Exactly solvable pieces for the spin-5/2 Heisenberg model on the stacked square-octagon lattice, J = (1, 1/2, 2/3)

Spins 5/2 sit on the infinite stacked square-octagon lattice (identical layers directly above each other). Its 3D cell has four sites (A1 to A4), and A4(0,−1,0) is A4 shifted by (0,−1,0) cells. Each cell's ten bonds form three symmetry classes:
class 1, J₁ = 1: A1–A2, A1–A3, A2–A4, A3–A4 (in a layer, making squares)
class 2, J₂ = 1/2: A1–A4(0,−1,0), A2–A3(1,0,0) (in a layer, making dimers)
class 3, J₃ = 2/3: A1–A1(0,0,1), A2–A2(0,0,1), A3–A3(0,0,1), A4–A4(0,0,1) (between layers, making chains)
H = Σ J Sᵢ·Sⱼ counts each bond once, with ħ = 1. Bound the ground-state energy per site, e.

Decimal bounds are rounded outwards (lower ones down, upper ones up). Gaps and percentages come from the printed numbers.

Let cₖ be the mean of ⟨S·S⟩ over class k. The classes have 1, 1/2 and 1 bonds per site, so e = c₁ + (1/4)c₂ + (2/3)c₃. An operator inequality on a small piece, averaged over its symmetry copies, constrains c₁, c₂ and c₃ in any state. Minimizing e under such constraints gives a lower bound. A piece's sites are numbered as listed, and a sum of spins shares its letter with its quantum number.

Single bonds allow −35/4 ≤ c₁, c₂, c₃ ≤ 25/4, so e ≥ −805/48, with the optimum c = (−35/4, −35/4, −35/4).

Stars.
(a) On the three-arm star {A1, A2, A3, A4(0,−1,0)}, K = S₂+S₃+S₄ and T = S₁+K give S₁·K = (1/2)T(T+1) − (1/2)K(K+1) − 35/8, with minimum −85/4 at (K, T) = (15/2, 5) (next −75/4 at (13/2, 4), then −65/4 at (11/2, 3)). Its bonds 1–2, 1–3 (class 1) and 1–4 (class 2) give 2c₁ + c₂ ≥ −85/4, which the last optimum's −105/4 violates.
(b) On the four-arm star {A1, A2, A3, A1(0,0,1), A1(0,0,−1)}, K = S₂+S₃+S₄+S₅ and T = S₁+K give S₁·K = (1/2)T(T+1) − (1/2)K(K+1) − 35/8, with minimum −55/2 at (K, T) = (10, 15/2) (next −25 at (9, 13/2), then −45/2 at (8, 11/2)). Its bonds 1–2, 1–3 (class 1) and 1–4, 1–5 (class 3) give 2c₁ + 2c₃ ≥ −55/2, which the last optimum's −35 violates.
(c) The four-arm star {A1, A2, A3, A1(0,0,1), A4(0,−1,0)} has the levels of (b). Its bonds 1–2, 1–3 (class 1), 1–5 (class 2) and 1–4 (class 3) give 2c₁ + c₂ + c₃ ≥ −55/2, which the last optimum's −35 violates.
By (a), (b) and (c), e = (1/12)(2c₁ + c₂) + (1/4)(2c₁ + 2c₃) + (1/6)(2c₁ + c₂ + c₃) ≥ −85/48 − 55/8 − 55/12 = −635/48, now at c = (−15/2, −25/4, −25/4).

Complete multipartite pieces.
(d) On the square {A1, A4, A2, A3} (opposite corners first), K = S₁+S₂, L = S₃+S₄ and T = K+L give K·L = (1/2)T(T+1) − (1/2)L(L+1) − (1/2)K(K+1), with minimum −30 at (K, L, T) = (5, 5, 0) (next −29 at (5, 5, 1)). Its four bonds of class 1 give 4c₁ ≥ −30, which the last optimum's −30 just meets.
They gain nothing, as c = (−15/2, −25/4, −25/4) still satisfies all 3 inequalities kept for these pieces. The others are 2c₁ + 2c₃ ≥ −30, from equal weights on the square {A1, A2(0,0,1), A2, A1(0,0,1)} (opposite corners first); and 2c₂ + 2c₃ ≥ −30, from equal weights on the square {A1, A4(0,−1,1), A1(0,0,1), A4(0,−1,0)} (opposite corners first).

Trial states give upper bounds.
Put A2 and A3 down and A1 and A4 up, reversing with each step along the first, second or third axis. Then 4 of 4, 2 of 2 and 4 of 4 bonds are antiparallel, so c = (−25/4, −25/4, −25/4) and e ≤ −575/48 < −11.9791.
On each antiparallel bond, with i up and j down, now apply exp(−2iθ SˣᵢSʸⱼ), and write s = sin θ, u = cos θ. These gates commute, and a partner of spin S shortens a site's mean spin by u^(2S). Summing 2S over a site's partners gives m = 25. With g = uᵐ⁻¹, a gated bond's ⟨S·S⟩ is multiplied by gᵢgⱼ + s(gᵢ + gⱼ):
  c₁ = −(25/4)u⁴⁸ − (25/2)su²⁴
  c₂ = −(25/4)u⁴⁸ − (25/2)su²⁴
  c₃ = −(25/4)u⁴⁸ − (25/2)su²⁴
At s = 0.04, c ≈ (−6.50485, −6.50485, −6.50485) and e ≤ −12.4676.

Each row keeps the pieces above it, except in the last column. Gaps run from the exact fractions above to the −12.4676 of the gated state, relative to its magnitude.
pieces added | inequalities kept for these pieces (the strongest for each left side) | e ≥ | gap | e ≥ from these and single bonds
single bonds | 6 | −16.7709 | 35% | −16.7709
stars | 13 | −13.2292 | 6.1% | −13.2292
complete multipartite pieces | 3 | −13.2292 | 6.1% | −14.3750
The last column also rests on:
  for complete multipartite pieces, e = (7/48)(4c₁) + (5/24)(2c₁ + 2c₃) + (1/8)(2c₂ + 2c₃) ≥ −35/8 − 25/4 − 15/4 = −115/8
Of the inequalities kept in all rows together, ten aren't printed above, as no bound in the table needs them.

So −13.2292 ≤ e ≤ −12.4676. The gated state leaves slack 1.7355 in (a), 1.4806 in (b) and 1.4806 in (c). Multiplied by 1/12, 1/4 and 1/6, that is 19%, 49% and 32% of the gap of 0.7616. With e ≤ −12.4676, single bonds and the lettered inequalities force −7.500 ≤ c₁ ≤ −4.446; c₂ ≤ −3.203; c₃ ≤ −5.107.

Varying J₃ alone also uses:
  c₂ + 2c₃ ≥ −85/4, from equal weights on the three-arm star {A1, A1(0,0,1), A1(0,0,−1), A4(0,−1,0)}
  c₁ + 2c₃ ≥ −85/4, from equal weights on the three-arm star {A1, A2, A1(0,0,1), A1(0,0,−1)}
  2c₁ + c₂ + 2c₃ ≥ −135/4, from equal weights on the five-arm star {A1, A2, A3, A1(0,0,1), A1(0,0,−1), A4(0,−1,0)}
The bound is then a broken line:
J₃ | optimal c | e ≥
0 to 1 | (−15/2, −25/4, −25/4) | −145/16 − (25/4)J₃
1 to 2 | (−25/4, −25/4, −15/2) | −125/16 − (15/2)J₃